Carrying a lower bound's operators from one geometry to the next: 7 electrons in 7 orbitals of H₃C···CH₃···CH=CH₂ with C1 1.56 Å from C5 and 3.70 Å from C9

The reacting complex H₃C···CH₃···CH=CH₂, with C1 1.56 Å from C5 and 3.70 Å from C9, in a straight line. Bond lengths in Å: C9–C10 1.32; C9–H11 1.08. We keep 7 electrons in 7 localized ROHF/6-31G orbitals of the doublet, and freeze the other 26. Filled in the mean field: 1 = σ(C9–H11), 2 = σ(C1–C5), 3 = π(C9–C10). Half filled: 4 = sp(C9). Empty: 5 = π*(C9–C10), 6 = σ*(C1–C5), 7 = σ*(C9–H11).

Let a_p and b_p remove an up and a down electron from orbital p, and E_pq = a_p†a_q + b_p†b_q. Then H = Σ h_pq E_pq + ½ Σ (pq|rs) (E_pq E_rs − δ_qr E_ps) is defined by these rounded integrals, with h_pq = h_qp and (pq|rs) = (qp|rs) = (rs|pq). Any others are set to zero. That can drop small repulsion integrals. With that and the rounding, this H is only a model of the active space. Energies are in millihartree.
h11 = −2792, h22 = −1893, h33 = −2154, h44 = −2366, h55 = −1954, h66 = −1062, h77 = −1851, h12 = 1, h14 = −41, h16 = −3, h17 = −255, h24 = 12, h26 = −69, h27 = −1, h35 = −327, h46 = −23, h47 = 18, h67 = −1
(11|11) = 690, (11|22) = 112, (11|33) = 369, (11|44) = 466, (11|55) = 406, (11|66) = 115, (11|77) = 640, (22|22) = 661, (22|33) = 109, (22|44) = 130, (22|55) = 110, (22|66) = 608, (22|77) = 110, (33|33) = 450, (33|44) = 398, (33|55) = 464, (33|66) = 111, (33|77) = 367, (44|44) = 594, (44|55) = 433, (44|66) = 135, (44|77) = 460, (55|55) = 502, (55|66) = 112, (55|77) = 401, (66|66) = 605, (66|77) = 113, (77|77) = 647
(13|13) = 21, (14|14) = 47, (15|15) = 32, (17|17) = 150, (26|26) = 152, (34|34) = 19, (35|35) = 140, (37|37) = 12, (45|45) = 27, (47|47) = 39, (57|57) = 19
(11|14) = −24, (11|17) = 20, (11|24) = −5, (11|26) = 13, (11|35) = 119, (11|46) = 10, (11|47) = 38, (22|14) = 7, (22|17) = 6, (22|24) = 10, (22|27) = −2, (22|35) = 10, (22|46) = −6, (22|47) = −2, (33|14) = 4, (33|17) = 71, (33|24) = −4, (33|26) = 12, (33|35) = −4, (33|46) = 8, (33|47) = −26, (44|14) = 50, (44|16) = 2, (44|17) = 98, (44|24) = −6, (44|26) = 18, (44|35) = 110, (44|46) = 12, (44|47) = −22, (55|14) = 13, (55|17) = 87, (55|24) = −4, (55|26) = 13, (55|35) = 5, (55|46) = 9, (55|47) = −22, (66|14) = 8, (66|17) = 6, (66|24) = 9, (66|27) = −2, (66|35) = 10, (66|46) = −6, (66|47) = −3, (77|14) = −32, (77|17) = −2, (77|24) = −4, (77|26) = 13, (77|35) = 110, (77|46) = 10, (77|47) = 28
(13|15) = 26, (13|34) = 8, (13|37) = 13, (13|45) = 12, (13|57) = 17, (14|17) = 36, (14|26) = 2, (14|35) = 15, (14|47) = 7, (15|34) = 11, (15|37) = 16, (15|45) = 16, (15|57) = 21, (17|35) = 39, (17|46) = 3, (17|47) = −35, (24|26) = −2, (26|35) = 2, (26|46) = 4, (34|37) = 2, (34|45) = 21, (34|57) = 5, (35|46) = 3, (35|47) = 5, (37|45) = 5, (37|57) = 14, (45|57) = 7

E₀ is the lowest energy of this finite-basis H for 7 electrons with total spin 1/2. ⟨H⟩ is linear in the moments γ_pq = ⟨E_pq⟩ and Γ(pq|rs) = ⟨E_pq E_rs⟩ − δ_qr γ_ps, the spin-free one- and two-electron reduced density matrices (RDMs). As H is real, we can take the state to be real, with γ_pq = γ_qp and Γ(pq|rs) = Γ(rs|pq) = Γ(qp|sr). Minimizing ⟨H⟩ over all values of the moments that meet a chosen set of necessary conditions is a semidefinite program, and gives a lower bound (the variational 2-RDM method, or bootstrap).

Our operators are the excitations E_pq, the triplet excitations M_pq = √6 b_p†a_q, the singlet pairs S_pq = b_q a_p + b_p a_q, the triplet pairs T_pq = √6 a_q a_p, the hole pairs S† and T†, and c_p = √2 a_p and c†. The square roots only clear fractions. Averaging a state over all directions of its spin leaves γ and Γ unchanged, so we always do so, for trial states too. Then γ and Γ determine the averages of our operators' products. Normal ordering gives
⟨E_pq†E_rs⟩ = δ_pr γ_qs + Γ(qp|rs)
⟨M_pq†M_rs⟩ = 3δ_pr γ_qs − Γ(qp|rs) − 2Γ(qs|rp)
⟨S_pq†S_rs⟩ = Γ(pr|qs) + Γ(ps|qr)
⟨T_pq†T_rs⟩ = Γ(pr|qs) − Γ(ps|qr)
⟨c_p†c_q⟩ = γ_pq
For holes, replace γ_pq by 2δ_pq − γ_pq, and add 2δ_pq w_rs + 2δ_rs w_pq − δ_ps w_rq − δ_rq w_ps to each Γ(pq|rs), where w = δ − γ.

The N-representability conditions that we impose are:
- Sum rules, two for the number of electrons and one for the total spin: Σ γ_pp = 7, Σ_r Γ(pq|rr) = 6γ_pq and Σ Γ(pq|qp) = −12.
- Box bounds: 0 ≤ γ_pp ≤ 2, 0 ≤ Γ(pp|qq) ≤ 4, and any other γ is within ±1 and Γ within ±2.
- ⟨A†A⟩ ≥ 0 for each single operator A above.
- The square O†O has ⟨O†O⟩ ≥ 0 for every real combination O of the operators in a chosen basis, so that their moment matrix ⟨A†B⟩ is positive semidefinite. It has a block for each type of operator, and the constant 1 counts as type E. Complete blocks give the P (S, T), Q (S†, T†) and G (E, M) conditions.

This H is small enough to diagonalize, so we do that first. To make a trial state, we take the main kets of the exact lowest state, and optimize and round their amplitudes. This trial state, which we don't normalize, gives an upper bound. In its kets, pq creates the singlet pair a_p†b_q† + a_q†b_p†, pp creates a_p†b_p†, and a lone p creates a_p†.
ψ = 100|11 22 33 4⟩ − 21|11 22 55 4⟩ − 10|11 22 34 5⟩ − 9|11 33 66 4⟩ − 8|22 33 77 4⟩ − 4|11 22 35 4⟩ + 3|22 33 44 7⟩ + 2|11 55 66 4⟩ − 2|13 22 44 5⟩ + 2|13 22 57 4⟩ − 2|22 33 55 4⟩ − 2|22 33 77 1⟩ + 2|22 55 77 4⟩ + |11 34 66 5⟩ + |22 33 47 1⟩ + |22 33 55 1⟩ + |22 34 77 5⟩
Its energy is U ≈ −10067.030, and its correlation energy, counted from its first ket, is 64. The orbitals hold 1.98, 1.98, 1.90, 1.00, 0.10, 0.02 and 0.02 electrons. By the gap we mean U minus the lower bound, and by a gain or loss a rise or fall of the lower bound. We also solve with complete blocks beforehand, and use that bound and E₀ to judge our progress and decide when to stop.

We start from the 133 operators that come nearest to annihilating ψ, and add 9 by a quick search that, after each solve, takes the candidate with the highest estimated gain per operator. That gives this basis:
Block E: all but the constant, E11, E33, E41, E42, E43, E51, E52, E54, E61, E62, E63, E64, E71, E72 and E74
Block M: all but M41, M42, M43, M44, M51, M52, M53, M54, M61, M62, M63, M64, M72, M73 and M74
Block S: all but S11, S12, S13, S14, S22, S23, S24, S33 and S34
Block S†: all but S46†, S56†, S57†, S67† and S77†
Block T: all but T12, T13, T14, T15, T23, T24, T25 and T34
Block T†: all but T36†, T37†, T45†, T46†, T47†, T56†, T57† and T67†
Block c: c5, c6, c7
Block c†: c1†, c2†, c3†
The bound is then −10187.6.

At each step we look for single operators or small groups that would rule out the current minimizer, and shortlist them, mainly by cheap estimates that use ψ. We try each candidate by solving again, and keep the one that raises the bound most per operator. Those that we show or work through are picked afterwards: the winner, and a sample that favours large gains and violations. Choices are made before rounding, and ties or very near ties are broken arbitrarily. Gains, losses and computed bounds follow from the rounded gaps, so a very small gain or loss shows as zero. Moments, matrix entries, weights and other diagnostics are each rounded from unrounded values, so they can disagree in the last digits, or show as zero when small. Numbers are computed in floating point unless they are called proved. Proved bounds are rounded outwards, and the windows between them come from the printed numbers, as do percentages. By the minimizer we mean the optimal moments, taken near their analytic centre if they aren't unique.

The dual solution is a certificate: it writes ⟨H⟩ as the bound plus nonnegative terms, such as weighted squares. A term's slack is its value in ψ, so the slacks add up to the gap and show where the bound, or ψ, falls short. In a tight certificate, an operator's square can therefore have a large weight only if the operator nearly annihilates ψ. A certificate's split into squares isn't unique, so squares that we quote in different places can come from different splits. If a square averages to −v at the minimizer, forcing it up to zero should raise the bound by about kv²/2, where k is its stiffness. A new operator often gains more than that, since it allows other squares too. One extra solve gives the stiffness of every square: 1/k = gᵀ(∇²Φ)⁻¹g, where g is the gradient of that average with respect to the independent moments, and Φ = −μ Σ log det is the interior-point solver's barrier, summed over the blocks and scalar inequalities, at the central path's point with μ = gap/200. These estimates can be a poor guide, so we leave them out at steps where box bounds account for much of the gap.

Step 1. The gap is 120.6. We try 25 candidates, and show 9.
Slack in each block or other part of the certificate, leaving out any that rounds to zero: box bounds 28, E 29, M 29, S 8, S† 25, T 1, T† 1.
(a) The minimizer has Γ(24|26) = 2 (0.00 in ψ; coefficient −4 in ⟨H⟩, counting every term with this moment), γ22 = 1.89, γ44 = 1.00, γ66 = 0.11, Γ(22|22) = 1.84, Γ(44|66) = 0.06 and Γ(46|64) = 0.05. For O = S22† − 0.9 S46†,
⟨O†O⟩ = [4 − 4γ22 + 2Γ(22|22)] + 0.81[2 − γ44 − γ66 + Γ(44|66) + Γ(46|64)] − 3.6Γ(24|26) = 0.12 + 0.81 − 7.20 = −6.27, against 0.83 in ψ.
Adding S46† would give the enlarged matrix the lowest eigenvalue −4.1, whose eigenvector's square has stiffness 1.4, which suggests a gain of 12. It gains 9.4.
(b) The minimizer has Γ(17|46) = −2 (0.00 in ψ; coefficient 6 in ⟨H⟩), Γ(11|66) = 0.22, Γ(16|47) = 0.93, Γ(16|61) = −0.11, Γ(44|77) = 0.13 and Γ(47|74) = −0.06. For O = M16 − 0.6 M74,
⟨O†O⟩ = [3γ66 − 2Γ(11|66) − Γ(16|61)] + 0.36[3γ44 − 2Γ(44|77) − Γ(47|74)] + 1.2[Γ(16|47) + 2Γ(17|46)] = 0.00 + 1.01 − 3.68 = −2.67, against 1.1 in ψ.
Adding M74 would give eigenvalue −2.2 and stiffness 12, so we expect 29. It gains 14.3.
(c) The minimizer has Γ(17|46) = −2 (0.00 in ψ; coefficient 6 in ⟨H⟩) and Γ(16|47) = 0.93 (0.00 in ψ; coefficient 0 in ⟨H⟩). For A = T14† and B = T67†,
⟨A†A⟩ = 6 − 3γ11 − 3γ44 + Γ(11|44) − Γ(14|41) = 0.05
⟨A†B⟩ = Γ(16|47) − Γ(17|46) = 2.93, ⟨B†B⟩ = 6 − 3γ66 − 3γ77 + Γ(66|77) − Γ(67|76) = 5.51
So O = A − 0.4B has ⟨O†O⟩ = −1.4, against 1.0 in ψ.
Adding T67† would give eigenvalue −1.2 and stiffness 20, so we expect 14. It gains 9.8.
Gains from other candidates: the constant → 29.5; E11 → 27.5; M42 → 10.9; S57† → 9.4; S77† → 15.7; T14 → 10.8.
We keep the constant.

Step 2. The gap is 91.1. We try 25 candidates, and show 12.
Terms with most slack, taking at most one from each block: the square of M17 − 0.47 M47 − 0.24 M71 + 0.15 M14 + … with weight 102 has 17; 6.0(2 + Γ(17|46)) has 12.
(a) The minimizer has Γ(24|26) = 2 (0.00 in ψ; coefficient −4 in ⟨H⟩), γ22 = 1.97, γ66 = 0.02, Γ(22|44) = 1.98, Γ(22|66) = 0.00, Γ(24|42) = −1.00 and Γ(26|62) = 0.00. For O = M26 + 0.8 M42,
⟨O†O⟩ = [3γ66 − 2Γ(22|66) − Γ(26|62)] + 0.64[3γ22 − 2Γ(22|44) − Γ(24|42)] − 4.8Γ(24|26) = 0.06 + 1.89 − 9.60 = −7.65, against 2.0 in ψ.
Adding M42 gains 11.4.
(b) The minimizer has Γ(17|46) = −2 (0.00 in ψ; coefficient 6 in ⟨H⟩), γ11 = 1.92, Γ(17|71) = 0.00 and Γ(46|64) = 0.00. For O = E46 + 0.6 E71,
⟨O†O⟩ = [γ66 + Γ(46|64)] + 0.36[γ11 + Γ(17|71)] + 1.2Γ(17|46) = 0.02 + 0.69 − 2.40 = −1.69, against 0.72 in ψ.
Adding E71 gains 23.9.
(c) The minimizer has Γ(14|26) = −2 (0.00 in ψ; coefficient 4 in ⟨H⟩), γ44 = 1.01, Γ(11|66) = 0.04, Γ(16|24) = 0 and Γ(16|61) = −0.02. For O = M24 − 0.5 M61,
⟨O†O⟩ = [3γ44 − 2Γ(22|44) − Γ(24|42)] + 0.25[3γ11 − 2Γ(11|66) − Γ(16|61)] + [2Γ(14|26) + Γ(16|24)] = 0.07 + 1.43 − 4.00 = −2.50, against 1.5 in ψ.
Adding M61 gains 13.4.
Gains from other candidates: E41 → 9.6; E62 → 17.3; E64 → 12.1; M51 → 3.6; M62 → 9.3; M74 → 13.8; S22 → 9.3; T14 → 11.3; T67† → 9.2.
We keep E71, which moves an electron from σ(C9–H11) to σ*(C9–H11).

In tables, O combines the new operators, and perhaps some already in the basis, so that its square has a negative average at the minimizer.

Steps 3 to 8, showing only what we keep:
step | gap | add | O | ⟨O†O⟩ | in ψ | gain
3 | 67.2 | E62 | E24 − 0.6 E62 | −1.7 | 0.72 | 17.4
4 | 49.8 | E11 | E77 + 0.9 E11 − 0.9 E22 − 0.7 E66 | −0.12 | 0.004 | 16.8
5 | 33.0 | M53 | M17 + M35 − 0.3 M53 − 0.2 M71 | −0.38 | 0.14 | 4.5
6 | 28.52 | S34 | S45 + 0.3 S34 | −0.13 | 0.051 | 5.61
7 | 22.91 | M44 | M35 − 0.5 M46 − 0.2 M53 − 0.1 M44 | −0.041 | 0.015 | 2.39
8 | 20.52 | E74 | E17 − 0.3 E35 + 0.1 E71 − 0.1 E74 | −0.015 | 0.012 | 1.91

With 8 operators added, the gap is 18.61. We stop here, and accept this gap against the 8.34 that complete blocks would leave. We try removing each operator in turn, and drop 77 that add little. We keep these, with a gap of 20.09:
Block E: all but E12, E21, E23, E25, E32, E33, E36, E41, E42, E43, E51, E52, E54, E56, E61, E63, E64, E65, E67 and E72
Block M: M11, M14, M17, M22, M24, M33, M35, M44, M46, M47, M53, M55, M66, M71, M77
Block S: S15, S34, S35, S44, S45, S47, S55, S57, S77
Block S†: all but S12†, S16†, S23†, S25†, S26†, S27†, S36†, S37†, S46†, S56†, S57†, S67† and S77†
Block T: T17, T35
Block T†: T14†, T17†

The sum-of-squares certificate for the conditions that we chose, rounded to rational numbers and verified in exact arithmetic, proves E₀ ≥ −10087.12. These are some of its main squares:
weight | operator | slack
492 | E66 + 0.89 E22 + 0.14 E44 − 2.12 + … | 0.5
349 | E17 − 0.24 E77 − 0.2 E11 + 0.36 + … | 1.9
239 | E77 + 0.91 E11 + 0.42 E35 − 2.26 + … | 0.8
41 | M35 − 0.25 M11 − 0.22 M53 + 0.14 M14 + … | 0.6
The sum E22 + E66 counts the electrons in σ(C1–C5) and σ*(C1–C5) together, and that number fluctuates much less than its parts: its variance is 0 in ψ, against 0.032 for E66 alone.
The sum E11 + E77 counts the electrons in σ(C9–H11) and σ*(C9–H11) together, and that number fluctuates much less than its parts: its variance is 0.0035 in ψ, against 0.030 for E77 alone.
The sum E11 + E77 counts the electrons in σ(C9–H11) and σ*(C9–H11) together, and that number fluctuates much less than its parts: its variance is 0.0035 in ψ, against 0.033 for E11 alone.

With the trial state, we have proved −10087.12 ≤ E₀ ≤ −10067.03, a window of 20.09, or 31% of ψ's correlation energy. Our earlier diagonalization gave E₀ ≈ −10068.26, so the lower bound is off by 18.86 and the upper by 1.23.

The next geometry: 7 electrons in 7 orbitals of H₃C···CH₃···CH=CH₂ with C1 1.93 Å from C5 and 1.93 Å from C9. The orbitals are now 1 = σ(C9–H11), 2 = σ(C5–C1–C9), 3 = π(C9–C10), 4 = sp(C5) + sp(C9), 5 = π*(C9–C10), 6 = σ*(C5–C1–C9), 7 = σ*(C9–H11). We number each geometry's orbitals to match the last as well as we can, by their names, integrals and mean-field density, and carry each operator over by those numbers. H now has these integrals:
h11 = −2956, h22 = −2379, h33 = −2301, h44 = −1802, h55 = −2132, h66 = −1773, h77 = −2025, h12 = 102, h14 = −27, h16 = 53, h17 = −295, h24 = 414, h26 = −121, h27 = −23, h35 = −380, h46 = 434, h47 = 3, h67 = −7
(11|11) = 692, (11|22) = 313, (11|33) = 365, (11|44) = 255, (11|55) = 407, (11|66) = 296, (11|77) = 643, (22|22) = 441, (22|33) = 281, (22|44) = 348, (22|55) = 304, (22|66) = 448, (22|77) = 312, (33|33) = 450, (33|44) = 229, (33|55) = 464, (33|66) = 264, (33|77) = 367, (44|44) = 376, (44|55) = 246, (44|66) = 361, (44|77) = 255, (55|55) = 503, (55|66) = 288, (55|77) = 407, (66|66) = 503, (66|77) = 297, (77|77) = 649
(12|12) = 15, (13|13) = 20, (14|14) = 15, (15|15) = 31, (16|16) = 12, (17|17) = 153, (24|24) = 114, (25|25) = 13, (26|26) = 108, (27|27) = 14, (35|35) = 139, (46|46) = 98, (47|47) = 14, (57|57) = 19, (67|67) = 12
(11|14) = −17, (11|17) = 14, (11|24) = −117, (11|26) = 58, (11|27) = −22, (11|35) = 117, (11|46) = −109, (11|47) = 27, (22|12) = −23, (22|14) = 24, (22|16) = −20, (22|17) = 58, (22|24) = −45, (22|26) = −36, (22|35) = 71, (22|46) = −43, (33|17) = 71, (33|24) = −95, (33|26) = 42, (33|27) = 16, (33|46) = −87, (33|47) = −12, (33|67) = 17, (44|14) = 18, (44|17) = 42, (44|24) = 33, (44|26) = 25, (44|35) = 49, (44|46) = 34, (55|17) = 90, (55|24) = −110, (55|26) = 52, (55|27) = 13, (55|46) = −102, (55|67) = 16, (66|12) = −18, (66|14) = 22, (66|16) = −17, (66|17) = 57, (66|24) = −16, (66|26) = −72, (66|35) = 66, (66|46) = −22, (77|14) = −21, (77|24) = −119, (77|26) = 62, (77|27) = −14, (77|35) = 111, (77|46) = −111, (77|47) = 20
(12|14) = −15, (12|16) = 13, (12|17) = −19, (12|24) = 13, (13|15) = 24, (13|37) = 13, (13|57) = 16, (14|16) = −13, (14|17) = 20, (15|37) = 16, (15|57) = 21, (16|17) = −13, (17|24) = −35, (17|26) = 24, (17|27) = 18, (17|35) = 38, (17|46) = −34, (17|47) = −20, (17|67) = 12, (24|26) = −26, (24|35) = −37, (24|46) = 101, (25|45) = −12, (26|35) = 22, (26|46) = −12, (27|47) = −14, (27|67) = 12, (35|46) = −34, (37|57) = 14, (47|67) = −12

As before, we first diagonalize H, solve with complete blocks, and make a trial state:
ψ = 100|11 22 33 4⟩ − 20|11 22 55 4⟩ − 11|11 33 66 4⟩ + 9|11 33 46 2⟩ − 8|22 33 77 4⟩ − 6|11 24 33 6⟩ − 6|11 33 44 2⟩ − 3|11 22 35 4⟩ − 3|11 46 55 2⟩ − 2|11 22 33 7⟩ + 2|11 22 35 6⟩ + 2|11 27 33 4⟩ − 2|11 33 44 6⟩ − 2|11 35 44 2⟩ + 2|11 44 55 2⟩ + 2|11 55 66 4⟩ + 2|13 22 57 4⟩ − 2|22 33 55 4⟩ + 2|22 55 77 4⟩ − |11 26 35 4⟩ + |12 33 77 4⟩ + |17 22 33 6⟩ − |17 26 33 4⟩ − |17 33 44 2⟩ + |22 33 44 7⟩ + |22 33 46 1⟩ + |22 33 67 4⟩ − |22 33 77 1⟩ − |33 46 77 2⟩ + |33 66 77 4⟩
Its energy is U ≈ −10278.118, and its correlation energy, counted from its first ket, is 88. The orbitals hold 1.98, 1.94, 1.92, 1.00, 0.08, 0.06 and 0.02 electrons.

With the same 73 operators, the bound is −11459 and the gap is 1181. This is what removing some of them would lose, for the last H and for this one:
operator | loss before | loss now
E37 | 23.2 | 1
E55 | 9.08 | 146
E57 | 1.97 | 14
E75 | 1.18 | 2
M55 | 2.03 | 53
S15 | 0.08 | 0
S34 | 2.55 | 0
S44 | 5.97 | 1
S11† | 158.3 | 213

Step 1. The gap is 1181. We try 30 candidates, and show 9.
Slack by part: box bounds 933, single operators 5, E 128, M 53, S 2, S† 59, T† 1.
Terms with most slack: 202(2 + Γ(24|46)) has 359; 46(2 − Γ(12|22)) has 92; 38(2 − Γ(12|71)) has 77.
(a) The minimizer has Γ(12|22) = 2 (0.00 in ψ; coefficient −46 in ⟨H⟩), γ12 = −0.61 (0.00 in ψ; coefficient 204 in ⟨H⟩), γ11 = 1.82, γ22 = 1.51, Γ(11|22) = 2.86, Γ(12|21) = −1.51 and Γ(22|22) = 1.18. For O = M21 + M22,
⟨O†O⟩ = [3γ11 − 2Γ(11|22) − Γ(12|21)] + [3γ22 − 3Γ(22|22)] + 2[3γ12 − 3Γ(12|22)] = 1.25 + 0.99 − 15.66 = −13.42, against 0.3 in ψ.
Adding M21 would constrain Γ(12|22), Γ(12|71), Γ(12|17) and Γ(12|66), whose box-bound terms have slack 92 + 77 + 76 + 72 = 317. It gains 259.
(b) The minimizer has Γ(12|16) = −2 (0.00 in ψ; coefficient 26 in ⟨H⟩) and Γ(12|17) = 2 (0.00 in ψ; coefficient −38 in ⟨H⟩). For A = E21, B = E16 and C = E17,
⟨A†A⟩ = γ11 + Γ(12|21) = 0.31
⟨A†B⟩ = Γ(12|16) = −2, ⟨B†B⟩ = γ66 + Γ(16|61) = 0.07
⟨A†C⟩ = Γ(12|17) = 2, ⟨B†C⟩ = γ67 + Γ(16|71) = −0.05, ⟨C†C⟩ = γ77 + Γ(17|71) = 0.08
So O = A + 0.7B − 0.7C has ⟨O†O⟩ = −5.2, against 0.07 in ψ.
Adding E21 would constrain Γ(12|22), Γ(12|71), Γ(12|17), Γ(12|66) and Γ(12|16), whose box-bound terms have slack 92 + 77 + 76 + 72 + 52 = 369. It gains 379.
(c) The minimizer has Γ(12|61) = −2 (0.03 in ψ; coefficient 26 in ⟨H⟩), γ26 = −0.38, γ66 = 0.21 and Γ(16|61) = −0.14. For O = E12 + E16,
⟨O†O⟩ = [γ22 + Γ(12|21)] + [γ66 + Γ(16|61)] + 2[γ26 + Γ(12|61)] = 0.00 + 0.07 − 4.76 = −4.69, against 0.02 in ψ.
Adding E12 would constrain Γ(12|22), Γ(12|71), Γ(12|17), Γ(12|66) and Γ(12|61), whose box-bound terms have slack 92 + 77 + 76 + 72 + 53 = 370. It gains 430.
Gains from other candidates: E42 → 384; M12 → 314; M26 → 470; S12† → 196; T12† → 70; T12†, T16† and T26† → 241.
We keep M26, which moves an electron from σ*(C5–C1–C9) to σ(C5–C1–C9) and flips its spin. Since M26 takes an electron from the nearly empty σ*(C5–C1–C9), it nearly annihilates ψ, and its square averages to only 0.13 there. The new certificate has M26 in the square of M26 − 0.65 M44 − 0.15 M22 − 0.08 M11 + …, with weight 77, and its cross terms with M26 supply all of the coefficient 202 of Γ(24|46) in ⟨H⟩.

Step 2. The gap is 711. We try 30 candidates, and show 12.
Terms with most slack: 46(2 − Γ(12|22)) has 92; 38(2 − Γ(12|71)) has 77; 38(2 − Γ(12|17)) has 76.
(a) The minimizer has γ12 = −0.52 (0.00 in ψ; coefficient 204 in ⟨H⟩), γ11 = 1.87 and γ22 = 1.64. For O = c1† − 0.8 c2†,
⟨O†O⟩ = [2 − γ11] + 0.64[2 − γ22] + 1.6γ12 = 0.13 + 0.23 − 0.83 = −0.47, against 0.051 in ψ.
Adding c1† and c2† gains 29.
(b) The minimizer has Γ(12|22) = 2 (0.00 in ψ; coefficient −46 in ⟨H⟩), Γ(11|22) = 3.21, Γ(12|21) = −1.64 and Γ(22|22) = 1.54. For O = M21 + M22,
⟨O†O⟩ = [3γ11 − 2Γ(11|22) − Γ(12|21)] + [3γ22 − 3Γ(22|22)] + 2[3γ12 − 3Γ(12|22)] = 0.83 + 0.30 − 15.12 = −13.99, against 0.3 in ψ.
Adding M21 would constrain Γ(12|22), Γ(12|71), Γ(12|17) and Γ(12|66), whose box-bound terms have slack 92 + 77 + 76 + 72 = 317. It gains 248.
(c) The minimizer has Γ(12|16) = −2 (0.00 in ψ; coefficient 26 in ⟨H⟩) and Γ(12|17) = 2 (0.00 in ψ; coefficient −38 in ⟨H⟩). For A = E21, B = E16 and C = E17,
⟨A†A⟩ = γ11 + Γ(12|21) = 0.23
⟨A†B⟩ = Γ(12|16) = −2, ⟨B†B⟩ = γ66 + Γ(16|61) = 0.13
⟨A†C⟩ = Γ(12|17) = 2, ⟨B†C⟩ = γ67 + Γ(16|71) = −0.07, ⟨C†C⟩ = γ77 + Γ(17|71) = 0.08
So O = A + 0.7B − 0.7C has ⟨O†O⟩ = −5.2, against 0.07 in ψ.
Adding E21 would constrain Γ(12|22), Γ(12|71), Γ(12|17), Γ(12|66) and Γ(12|16), whose box-bound terms have slack 92 + 77 + 76 + 72 + 52 = 369. It gains 384.
Gains from other candidates: E12 → 363; E67 → 48; M12 → 292; M27 → 92; S11, S26 and S46 → 113; S11, S27 and S46 → 130; S12† → 192; S77† → 56; T12† → 75.
We keep E21, which moves an electron from σ(C9–H11) to σ(C5–C1–C9). Since E21 puts an electron into the nearly full σ(C5–C1–C9), it nearly annihilates ψ, and its square averages to only 0.062 there. The new certificate has E21 in the square of E21 − 0.63 E27 − 0.52 E22 + 1.79 + …, with weight 44, and its cross terms with E21 supply all of the coefficient −46 of Γ(12|22) in ⟨H⟩.

Step 3. The gap is 327. We try 29 candidates, and show 7.
The off-diagonal moments that lower the minimizer's energy most, relative to ψ, are γ46 = −0.14 (−0.02 in ψ; coefficient 868 in ⟨H⟩), Γ(24|46) = −0.64 (−0.22 in ψ; coefficient 202 in ⟨H⟩) and Γ(46|46) = −0.61 (0.00 in ψ; coefficient 98 in ⟨H⟩).
add | O | ⟨O†O⟩ | in ψ | gain
E41 | E16 − 0.8 E41 | −2.5 | 0.63 | 50
E64 | E24 + 0.9 E64 + 0.8 E46 | −0.87 | 0.53 | 64
M61 | M14 + 0.7 M61 | −5.9 | 2.9 | 54
M76 | M77 + 0.8 M76 | −2.0 | 0.12 | 14
S66 | S66 + S77 | −7.5 | 0.07 | 35
S46† | S11† − 0.9 S46† | −6.3 | 0.84 | 57
S77† | S22† + 0.7 S77† | −3.1 | 2.0 | 53
We keep E64, which moves an electron from sp(C5) + sp(C9) to σ*(C5–C1–C9). To see why E24 and E64 go together, note that E24|11 24 33 6⟩ = 2 E64|11 22 33 4⟩ and E24|11 33 46 2⟩ = −E64|11 22 33 4⟩. In ψ, |11 24 33 6⟩, |11 33 46 2⟩ and |11 22 33 4⟩ have amplitudes −6, 9 and 100, so they cancel in E24 + 0.21 E64. Its square averages to 0.0095 in ψ, against 0.058 for E24 alone. The new certificate has E64 in the square of E24 + 0.72 E66 + 0.68 E46 + 0.41 E64 − 1.41 + …, with weight 119, and its cross terms with E64 supply 66 of the coefficient 98 of Γ(46|46) in ⟨H⟩.

Steps 4 to 10, showing only what we keep:
step | gap | add | O | ⟨O†O⟩ | in ψ | gain
4 | 262.7 | E42 | E46 − 0.8 E35 + 0.7 E42 | −0.79 | 0.24 | 68.4
5 | 194.3 | S46† | S11† − 0.9 S46† | −6.3 | 0.84 | 54.6
6 | 139.7 | S77† | S22† + 0.6 S77† | −3.2 | 1.5 | 44.5
7 | 95.2 | E12 | E12 − E17 | −1.3 | 0.03 | 23.0
8 | 72.2 | E67 | E67 + E76 | −3.6 | 0.07 | 21.8
9 | 50.4 | E72 | E17 + 0.6 E14 + 0.2 E72 + 0.1 E71 | −0.043 | 0.074 | 6.1
10 | 44.3 | M62 | M26 − 0.2 M44 − 0.2 M62 | −0.13 | 0.084 | 5.2

With 10 operators added, the gap is 39.1. We stop here to keep the program small. We try removing each operator in turn, and drop 25 that add little. We keep these, with a gap of 42.1:
Block E: all but E23, E25, E32, E33, E34, E36, E41, E43, E45, E51, E52, E54, E56, E61, E63, E65 and E73
Block M: M11, M14, M17, M22, M24, M26, M35, M44, M46, M47, M53, M55, M62, M66, M71, M77
Block S†: S11†, S22†, S24†, S44†, S46†, S47†, S55†, S66†, S77†

The sum-of-squares certificate for the conditions that we chose, rounded to rational numbers and verified in exact arithmetic, proves E₀ ≥ −10320.2. These are some of its main squares:
weight | operator | slack
334 | E17 − 0.29 E77 − 0.22 E11 + 0.59 + … | 2.4
280 | E66 + 0.88 E22 + 0.67 E44 − 3.06 + … | 1.7
216 | E77 + 0.88 E11 + 0.42 E35 − 1.95 + … | 2.3
130 | E35 + 0.24 E53 + 0.19 E26 − 0.16 E24 + … | 1.2
The sum E11 + E77 counts the electrons in σ(C9–H11) and σ*(C9–H11) together, and that number fluctuates much less than its parts: its variance is 0.0032 in ψ, against 0.030 for E77 alone.

With the trial state, we have proved −10320.2 ≤ E₀ ≤ −10278.1, a window of 42.1, or 48% of ψ's correlation energy. Our earlier diagonalization gave E₀ ≈ −10281.1, so the lower bound is off by 39.1 and the upper by 3.0.

Here is a summary, with the gap that each H has if we give it the final basis, or complete blocks:
C1–C5 minus C1–C9 in Å | gap at first | added | dropped | kept | gap then | with the final basis | with complete blocks
−2.14 | 120.6 | 8 | 77 | 73 | 20.09 | 464 | 8.34
0 | 1181 | 10 | 25 | 58 | 42.1 | 42.1 | 15.80